Random springs in a harmonic nbo net: the zero-point energy

Atoms of mass 1 on the infinite nbo net (the face and edge centres of a cubic lattice, with square-planar bonds) have one displacement x each. A site has 4 neighbours. A bond costs ½K(x_i − x_j)², with K = 1. Independently, with probability 1/2, each bond has its stiffness multiplied by 4.
Bound the quantum ground-state energy per atom, e, with ħ = 1.

Bounds and ranges, including those in percent, are rounded outwards (lower ends down, upper ends up). Gaps and other percentages come from the printed bounds.

Let ξ = 1 or 4 be the factor on a bond's stiffness, so that ξ_k = ⟨ξᵏ⟩ = 5/2, 17/2, 65/2, 257/2, 1025/2. With D the force-constant matrix in mass-weighted coordinates, e = ½ tr √D per atom. This is 0.96191 to 0.96196 if every ξ = 1, and 1.92382 to 1.92392 if every ξ = 4. It is jointly concave in the ξ's and, as a trace norm, jointly convex in their square roots. By Jensen's inequality, the uniform crystal with ξ = 5/2 gives e ≤ 1.5210, and that with ξ = 9/4 = ⟨√ξ⟩² gives e ≥ 1.4428. The latter is also the energy of two pure domains, up to rounding.

At most μ₀ = 1 mode per atom can have ω > 0. The moments μ_k = tr Dᵏ per atom are sums over closed walks on the springs. Staying on one has the weight K(1/m_i + 1/m_j), and stepping to another at the same atom ±K/m. Using one bond j times brings a factor ξ_j:
μ₁ = 4ξ₁ = 10
μ₂ = 8ξ₂ + 12ξ₁² = 143
μ₃ = 16ξ₃ + 72ξ₁ξ₂ + 24ξ₁³ = 2425
μ₄ = 32ξ₄ + 192ξ₁ξ₃ + 108ξ₂² + 312ξ₁²ξ₂ + 24ξ₁⁴ = 90055/2
μ₅ = 64ξ₅ + 480ξ₁ξ₄ + 600ξ₂ξ₃ + 1080ξ₁²ξ₃ + 1200ξ₁ξ₂² + 720ξ₁³ξ₂ = 884500

Now 2e sums ω over the modes, and μ_k sums ω²ᵏ. By Hölder's inequality, e ≤ ½√(μ₀μ₁) ≤ 1.5812 and e ≥ ½√(μ₁³/μ₂) ≥ 1.3222. Polynomials that are nonnegative for ω ≥ 0 and have no odd power beyond ω, summed over the modes, do better:
(ω − 2)²(ω − 4)²(ω² + 12ω + 44) = ω⁶ − 48ω⁴ + 1200ω² − 3456ω + 2816 ≥ 0, so 6912e ≤ 2816μ₀ + 1200μ₁ − 48μ₂ + μ₃, or e ≤ 1.5014.
ω(ω − 3)²(ω − 5)²(79ω³ + 1264ω² + 7201ω + 15360) = 79ω⁸ − 5597ω⁶ + 145549ω⁴ − 2066175ω² + 3456000ω ≥ 0, so 6912000e ≥ 2066175μ₁ − 145549μ₂ + 5597μ₃ − 79μ₄, or e ≥ 1.4270.

Such polynomials with n double roots need the moments up to μ_2n, and the best roots are Gauss nodes. The moments are exact, from an expansion in the fluctuations of ξ with the listed number of terms.
n | μ_2n/μ_(2n−1) | terms | e ≥ | e ≤ | gap/upper bound | seconds from n − 1 to n
2 | 18.6 | 115 | 1.440 | 1.498 | 3.9% | 0.003
3 | 20.4 | 927 | 1.4698 | 1.4886 | 1.3% | 0.006
4 | 21.5 | 7190 | 1.4786 | 1.4864 | 0.52% | 0.03
5 | 22.3 | 54886 | 1.4818 | 1.4856 | 0.26% | 0.2
6 | 22.8 | 415424 | 1.48319 | 1.48527 | 0.14% | 2
7 | 23.3 | 3124008 | 1.48386 | 1.48511 | 0.084% | 23
In all, 1.48386 ≤ e ≤ 1.48511.

The random mixture lies 2.83% to 2.93% above two pure domains. At other probabilities, with n = 6:
probability | μ₁ | μ₂ | e ≥ | e ≤ | excess over domains
0.1 | 5.2 | 40.28 | 1.07126 | 1.07366 | 1.2% to 1.5%
0.25 | 7 | 74.75 | 1.23194 | 1.23448 | 2.4% to 2.7%
0.75 | 13 | 224.75 | 1.71311 | 1.71465 | 1.76% to 1.86%
0.9 | 14.8 | 280.28 | 1.84129 | 1.84256 | 0.74% to 0.82%